The monomer–dimer gas on a two-dimensional net with coordination 5 and 6

The infinite net has sites A, B, C and D in each cell (r₁,r₂). The bonds are A–A(0,1), A–B(1,0), A–C, A–C(0,−1), B–B(0,1), B–C, B–C(−1,0), B–D, C–D, C–D(0,−1), D–D(0,1) and their translates, where a bare letter means cell 0. Dimers cover bonds, no two sharing a site, with activity z = 2. Bound the pressure p = lim (ln Z)/N per site.

Bounds are rounded outwards (lower ones down, upper ones up). Gaps and percentages come from the printed numbers.

By Heilmann–Lieb the matching polynomial's roots are real, with squares x ≤ 4(6 − 1) = 20. So p is the mean of g(x) = ½ ln(1 + 2x), whose derivatives alternate in sign. By Godsil, ⟨xᵏ⟩ counts closed walks of length 2k on the tree of self-avoiding paths.

From A or D, the paths of 1, 2, … steps number 5, 23, 100, 424, 1774, and the closed walks of 2, 4, … steps 5, 5² + 2×4 + 3×5 = 48, 5³ + 2×5×23 + 2×4² + 3×5² + 100 = 562, then 7248 and 98964.
From B, the paths of 1, 2, … steps number 6, 28, 120, 488, 2006, and the closed walks of 2, 4, … steps 6, 6² + 2×4 + 4×5 = 64, 6³ + 2×6×28 + 2×4² + 4×5² + 120 = 804, then 10900 and 154412.
From C, the paths of 1, 2, … steps number 6, 26, 110, 474, 1932, and the closed walks of 2, 4, … steps 6, 6² + 4×4 + 2×5 = 62, 6³ + 2×6×26 + 4×4² + 2×5² + 110 = 752, then 9898 and 136972.
With four rings of 3 bonds per cell, the mean first departs from that on the tree of all non-reversing paths at k = 3: 676 − 6×4/4 = 670.

For k = 0, 1, …, the moments mₖ = ⟨xᵏ⟩ begin 1, 11/2, 111/2, 670, 17647/2, 122328, 1754319, 25767401. The means of (20 − x)xᵏ begin 29/2, 109/2, 440, 9153/2, 54142, 692241.

A Gauss, Radau or Lobatto rule replaces the spectrum by a few weighted nodes with the same moments up to order K, fixing none, one or both ends of x's range as nodes. The others are the roots of a polynomial that is orthogonal under the weight which vanishes at those ends. The rule integrates a Hermite interpolant of g, whose remainder has one sign, so rules with a node at 0 give lower bounds and the others upper bounds.
K = 1: Lobatto gives (29/40) g(0) + (11/40) g(20), so p ≥ 0.510.
   Gauss gives g(11/2), so p ≤ 1.243.
K = 2: Radau gives (101/222) g(0) + (121/222) g(111/11), so p ≥ 0.832.
   Radau gives (841/942) g(109/29) + (101/942) g(20) ≈ 0.9562 + 0.1991, so p ≤ 1.156.
K = 3: Lobatto gives 0.3875 g(0) + 0.5660 g(880/109) + 0.04652 g(20) ≈ 0 + 0.804 + 0.086, so p ≥ 0.890.
   Gauss, from the roots of 101x² − 1459x + 2419, gives 0.6622 g(1.911) + 0.3378 g(12.53) ≈ 0.521 + 0.551, so p ≤ 1.072.
K = 4: Radau, from the roots of 2419x² − 45377x + 163217, gives 0.2935 g(0) + 0.4777 g(4.852) + 0.2288 g(13.91) ≈ 0 + 0.5662 + 0.3845, so p ≥ 0.950.
   Radau, from the roots of 13639x² − 169517x + 223277, gives 0.5959 g(1.498) + 0.3832 g(10.93) + 0.02093 g(20) ≈ 0.413 + 0.600 + 0.039, so p ≤ 1.052.
K = 5: Lobatto, from the roots of 223277x² − 3748316x + 11512511, gives 0.2645 g(0) + 0.4532 g(4.047) + 0.2729 g(12.74) + 0.009442 g(20) ≈ 0 + 0.5002 + 0.4471 + 0.0175, so p ≥ 0.964.
   Gauss, from the roots of 95796x³ − 2204743x² + 12353753x − 9765725, gives 0.4789 g(0.9426) + 0.3556 g(7.342) + 0.1655 g(14.73) ≈ 0.254 + 0.489 + 0.283, so p ≤ 1.026.

Gaps are relative to the last row's midpoint, p ≈ 1.00, and K = 9 is skipped.
K | p ≥ | p ≤ | gap/p
6 | 0.982 | 1.020 | 3.8%
7 | 0.987 | 1.011 | 2.4%
8 | 0.993 | 1.008 | 1.5%
10 | 0.9971 | 1.0032 | 0.61%
11 | 0.9977 | 1.0017 | 0.40%
These rules and 11 exact moments took 1 s. The Mayer series begins 11/2 − 111/2 + 2680/3 − 17647 ≈ −16804, with growing terms. At K = 8, knowing only x ≤ 40 gives p ≤ 1.010, and having no ceiling p ≤ 1.011, which multiply the gap by 1.1 and 1.2.

The covered share of the sites is ρ = ⟨zx/(1 + zx)⟩. Its derivatives in x alternate too, and the rules without the top node are Padé approximants. These are the first few.
ρ ≤ 11z/(2 + 11z) ≤ 0.9167
ρ ≥ 121z/(22 + 222z) ≥ 0.5193
ρ ≤ (1111z + 4838z²)/(202 + 2918z + 4838z²) ≤ 0.8498
ρ ≥ (26609z + 230638z²)/(4838 + 90754z + 326434z²) ≥ 0.6539
ρ ≤ (1053756z + 13618817z² + 19531450z³)/(191592 + 4409486z + 24707506z² + 19531450z³) ≤ 0.8060
K = 11 gives 0.743 ≤ ρ ≤ 0.760. The Bethe approximation, which ignores rings, gives p ≈ 1.0032, and that lies 0.15% of p above the upper bound.